The Neumann gap of a polyomino of 20 squares

· · · A B · ·
· C D E F G ·
· H I J K L M
N O P Q R · ·
· · · S T · ·

With ∂ψ/∂n = 0 on the boundary of these 20 unit squares, the continuum −∇² has λ₁ = 0. Bound λ₂. Refine the bounds with high-order elements.

Bounds are rounded outwards (lower ones down, upper ones up). Widths come from the printed bounds.

Let m be the mean of ψ on a square. Over adjacent pairs, Σ(m − m′)² ≤ ∫|∇ψ|², and the variance within the squares is at most ∫|∇ψ|²/π². Adding the variances between and within them gives 1/λ₂ ≤ 1/a + 1/π², where a is the gap of the squares' graph Laplacian.

Dropping BF, CH, DI, FK, GL, OP, PQ, QR and ST leaves a tree. Join every pair of squares by its path. By Cauchy–Schwarz, 20/a is at most the largest total length of the paths through one link.

link | smaller side | sizes | each side's summed distances to it | total length
EJ | ABCDEFG | 7, 13 | 9, 26 | 7×13 + 13×9 + 7×26 = 390
IJ | HINOP | 5, 15 | 7, 30 | 5×15 + 15×7 + 5×30 = 330
JK | KLMRT | 5, 15 | 6, 31 | 5×15 + 15×6 + 5×31 = 320
HI | HNO | 3, 17 | 3, 46 | 3×17 + 17×3 + 3×46 = 240
HO | NO | 2, 18 | 1, 63 | 2×18 + 18×1 + 2×63 = 180
KL | LM | 2, 18 | 1, 49 | 2×18 + 18×1 + 2×49 = 152
KR | RT | 2, 18 | 1, 49 | 2×18 + 18×1 + 2×49 = 152
AE | AB | 2, 18 | 1, 45 | 2×18 + 18×1 + 2×45 = 144
DE | CD | 2, 18 | 1, 45 | 2×18 + 18×1 + 2×45 = 144
EF | FG | 2, 18 | 1, 45 | 2×18 + 18×1 + 2×45 = 144
JQ | QS | 2, 18 | 1, 39 | 2×18 + 18×1 + 2×39 = 132
NO | N | 1, 19 | 0, 81 | 19 + 81 = 100
LM | M | 1, 19 | 0, 67 | 19 + 67 = 86
RT | T | 1, 19 | 0, 67 | 19 + 67 = 86
AB | B | 1, 19 | 0, 63 | 19 + 63 = 82
CD | C | 1, 19 | 0, 63 | 19 + 63 = 82
FG | G | 1, 19 | 0, 63 | 19 + 63 = 82
QS | S | 1, 19 | 0, 57 | 19 + 57 = 76
IP | P | 1, 19 | 0, 51 | 19 + 51 = 70

So a ≥ 2/39 and λ₂ ≥ 0.0510. The full Laplacian has the diagonal (2, 2, 2, 3, 4, 4, 2, 3, 4, 4, 4, 3, 1, 1, 3, 3, 4, 3, 2, 2). With 0.271 taken off it, the pivots are 1.73, 1.15, 1.73, 2.15, 2.39, 1.92, 1.21, 1.94, 2.16, 2.01, 1.51, −0.334, 3.72, 0.729, 0.737, 0.371, 1.33, 0.830, 0.344, 0.479. Only L's is negative, so a > 0.271 and λ₂ ≥ 0.263. From above, try a bilinear ψ with these corner values:

  ·   ·   ·  −7  −8 −10   ·   ·
  ·  12   9  −1  −7 −12 −15   ·
  ·  13  10   3  −5 −12 −17 −21
 23  18  12   5  −2  −9 −18 −21
 23  20  14   4   0  −2   ·   ·
  ·   ·   ·   1   1  −1   ·   ·

Summed from A to T, ∫|∇ψ|² = (172 + 84 + 60 + 480 + 352 + 226 + 106 + 204 + 318 + 376 + 348 + 316 + 76 + 106 + 240 + 444 + 192 + 268 + 46 + 30)/6 = 2222/3, ∫ψ² = (1270 + 3120 + 4386 + 1230 + 400 + 3028 + 7108 + 6420 + 2184 + 190 + 1938 + 7210 + 13378 + 15928 + 9336 + 2976 + 204 + 508 + 100 + 24)/36 = 40469/18 and ∫ψ = 7/4. Without its mean, ψ gives λ₂ ≤ 0.330. On triangles of diameter h, Crouzeix–Raviart elements with Liu's correction, and conforming linear ones, give these lower and upper bounds:

h | edges | lower | upper | width/upper | time
1 | 132 | 0.283 | 0.330 | 14% | 10 ms
1/2 | 504 | 0.296 | 0.314 | 5.7% | 30 ms
1/4 | 1968 | 0.3018 | 0.3084 | 2.1% | 60 ms
1/8 | 7776 | 0.3038 | 0.3064 | 0.85% | 0.4 s (also bounding λ₃ to λ₆)

The finest mesh also proves λ₃ ≥ ρ = 0.5. For a normalized trial state u of energy Λ < ρ and a field σ with div σ = −Λu and σ·n = 0 on the walls, let η² = ∫|σ − ∇u|². Lehmann–Goerisch gives 1/λ₂ ≤ 1/Λ + ρη²/(Λ²(ρ − Λ)).

degree | triangles | η² | lower | upper Λ | width/upper | time
2 | 80 | 0.0046 | 0.296 | 0.3083 | 4.0% | 20 ms
3 | 224, graded | 6.3×10⁻⁵ | 0.30492 | 0.30509 | 0.056% | 40 ms
4 | 368, graded | 1.73×10⁻⁶ | 0.3050408 | 0.3050453 | 0.0015% | 60 ms